Weighted clusters for the spin-1 Heisenberg model on a 1/3-depleted body-centred cubic lattice, J = (0.5, 1, 1)

Spins 1 sit on an infinite body-centred cubic lattice with 1/3 of its sites removed. Its 3D cell has four sites (A1, A2, B, C), and B(0,−1,0) is B shifted by (0,−1,0) cells. Each cell's ten bonds form three symmetry classes:
class 1, J₁ = 0.5: A1–B, A1–B(0,−1,0), A2–B, A2–B(0,−1,0) (making one-dimensional strands)
class 2, J₂ = 1: A1–C, A1–C(−1,0,0), A2–C, A2–C(−1,0,0) (making one-dimensional strands)
class 3, J₃ = 1: A1–A2(0,0,−1), A1–A2(−1,0,−1) (making chains)
H = Σ J Sᵢ·Sⱼ counts each bond once, with ħ = 1. Bound the ground-state energy per site, e.

Bounds are rounded outwards (lower ones down, upper ones up). Gaps and percentages come from the printed numbers.

Let c₁, c₂, c₃ be the means of ⟨S·S⟩ over each class. Then e = 0.5 c₁ + c₂ + 0.5 c₃. Adding angular momenta shows 4c₂ ≥ −5 on a four-arm star (C, A1, A2, A1(1,0,0), A2(1,0,0)) and 2c₁ + 2c₂ + 2c₃ ≥ −7 on a six-arm star (A1, B, C, A2(0,0,−1), B(0,−1,0), C(−1,0,0), A2(−1,0,−1)). Multiplying by 0.125 and 0.25 and summing gives e ≥ −2.3750.

Any state bounds e from above. These repeat a unit along the given cell vectors, perhaps with commuting or disjoint gates on top, so that interval arithmetic can evaluate them on the infinite lattice.
optimized unit | repeated by | e ≤
eight unentangled spins | (1,0,2) (1,0,0) (0,1,0) | −2 + 10⁻⁶
eight spins with 20 commuting gates exp(−iθSᶻSᶻ), one a bond, in local axes | (1,0,2) (1,0,0) (0,1,0) | −2.2065
one 10-site and one 6-site cluster | (1,1,0) (1,0,2) (1,−1,0) | −2.1305
two 8-site clusters joined by four 3-site gates | (2,0,0) (1,0,2) (0,1,0) | −2.1933

For Anderson's cluster bound, spread one cell's total couplings, 2 for c₁, 4 for c₂ and 2 for c₃, over the matching terms in a cluster, to make an operator W. Averaged over its symmetry copies, ⟨W⟩ = 4e in the ground state, so e ≥ λ/4 for its lowest eigenvalue λ. The weights can be tuned, and other terms added with weights that cancel over equivalent places, since neither changes that average. These are five of 37 clusters tried with tuned weights, each the best trade-off of bound and simplicity in its size range, except IV, picked as a weaker contrast:
I, A1 with five of its six neighbours: A1, B(0,−1,0), A2(0,0,−1), A2(−1,0,−1), C, C(−1,0,0)
II, A1 with its six neighbours: A1, A2(0,0,−1), A2(−1,0,−1), B, B(0,−1,0), C, C(−1,0,0)
III, A1 with its six neighbours and one further site: A1, B, B(0,−1,0), A2, C, C(−1,0,0), A2(0,0,−1), A2(−1,0,−1)
IV, a class-3 bond with six of its ten neighbours: A1, A2(0,0,−1), C, C(−1,0,−1), B, B(0,−1,0), B(0,0,−1), B(0,−1,−1)
V, a class-1 square with six of its ten neighbours: A1, B, A2, B(0,−1,0), C, C(−1,0,0), A1(0,0,1), A2(0,0,−1), A1(1,0,1), A2(−1,0,−1)

The table has certified lower bounds on e, with the number of free weights in brackets. The gap is from a row's best bound to the best trial state's energy, relative to that energy's magnitude, 2.2065.
cluster | sites | bonds by class | equal weights | tuned weights | added pair terms | added four-site terms | gap | seconds
I | 6 | 1+2+2 | −2.4371 | none free | none free | none free | 10% | <0.1
II | 7 | 2+2+2 | −2.3742 | none free | none free | none free | 7.6% | <0.1
III | 8 | 4+4+2 | −2.4086 | −2.3648 (2) | −2.3648 (4) | −2.3648 (9) | 7.2% | 0.6
IV | 8 | 4+2+1 | −2.6478 | none free | none free | none free | 20% | 0.1
V | 10 | 4+4+4 | −2.3524 | none free | none free | not run | 6.6% | 1
The 7 sites of II beat the 8 of IV by 0.2736.

Number the sites of III from 1 to 8. Each row's terms share its weight evenly.
for | terms | equal weight | mean in a ground state of that W | tuned weight
c₁ | 1–2, 1–3 | 1 | −1.039 | 2
c₁ | 2–4, 3–4 | 1 | −1.115 | 0
c₂ | 1–5, 1–6 | 2 | −1.179 | 3.6
c₂ | 4–5, 4–6 | 2 | −1.343 | 0.4
c₃ | 1–7, 1–8 | 2 | −1.219 | 2
Equal weights let c₂ be −1.343 on 4–5 but −1.179 on the equivalent 1–5. Tuning gives these two terms the weights 0.20 and 1.8, and both means become −1.276 in a mixture of the tuned W's lowest states. For total Sᶻ = 2, 3, 4, 5, 6, W's lowest levels are −9.4594, −9.4594, −9.4594, −9.0900, −8.6008, and no other sector goes below the least of them. With these rounded weights, interval Cholesky factorization proves W ≥ −9.4594, so e ≥ −2.3649. The table's −2.3648 comes from a separate certificate, with the weights tuned to seven decimals.

The best lower bound is the table's entry for V with equal weights, whose certificate isn't printed. So −2.3524 ≤ e ≤ −2.2065, which is 0.2065 to 0.3524 below the unentangled state's −2. Quantum Monte Carlo on 864 sites at temperature 1/20 gives an uncertified −2.2418 ± 0.0003, 76% of the way from the lower bound to the upper.
uncertified mean | optimum of cluster V | best trial state | difference × coefficient in e
c₁ | −1.0948 | −1.0684 | 0.0132
c₂ | −1.2689 | −1.1256 | 0.1433
c₃ | −1.0721 | −1.0935 | −0.0107
The last column adds up to 0.1458, which differs from cluster V's gap of 0.1459 owing to rounding.

Retuning cluster III, without added terms, at other values of J₁ gives these bounds, beside its uncertified means:
J₁ | e ≥ | c₁ | c₂ | c₃
−0.1 | −1.9993 | 0.97 | −1.33 | −1.14
0.1 | −1.9752 | −0.80 | −1.33 | −1.12
0.3 | −2.1562 | −0.99 | −1.30 | −1.11
0.7 | −2.5894 | −1.15 | −1.25 | −1.07
0.9 | −2.8244 | −1.20 | −1.22 | −1.05
1.3 | −3.3153 | −1.25 | −1.18 | −1.01
Used as a trial state at another J₁, the original ground state has energy e + (c₁)(J₁ − 0.5), which can't be below that row's bound. Since e ≤ −2.2065, J₁ = 1.3 gives c₁ ≥ (−3.3153 + 2.2065)/0.8 ≥ −1.386 and J₁ = 0.1 gives c₁ ≤ (−1.9752 + 2.2065)/(−0.4) ≤ −0.578.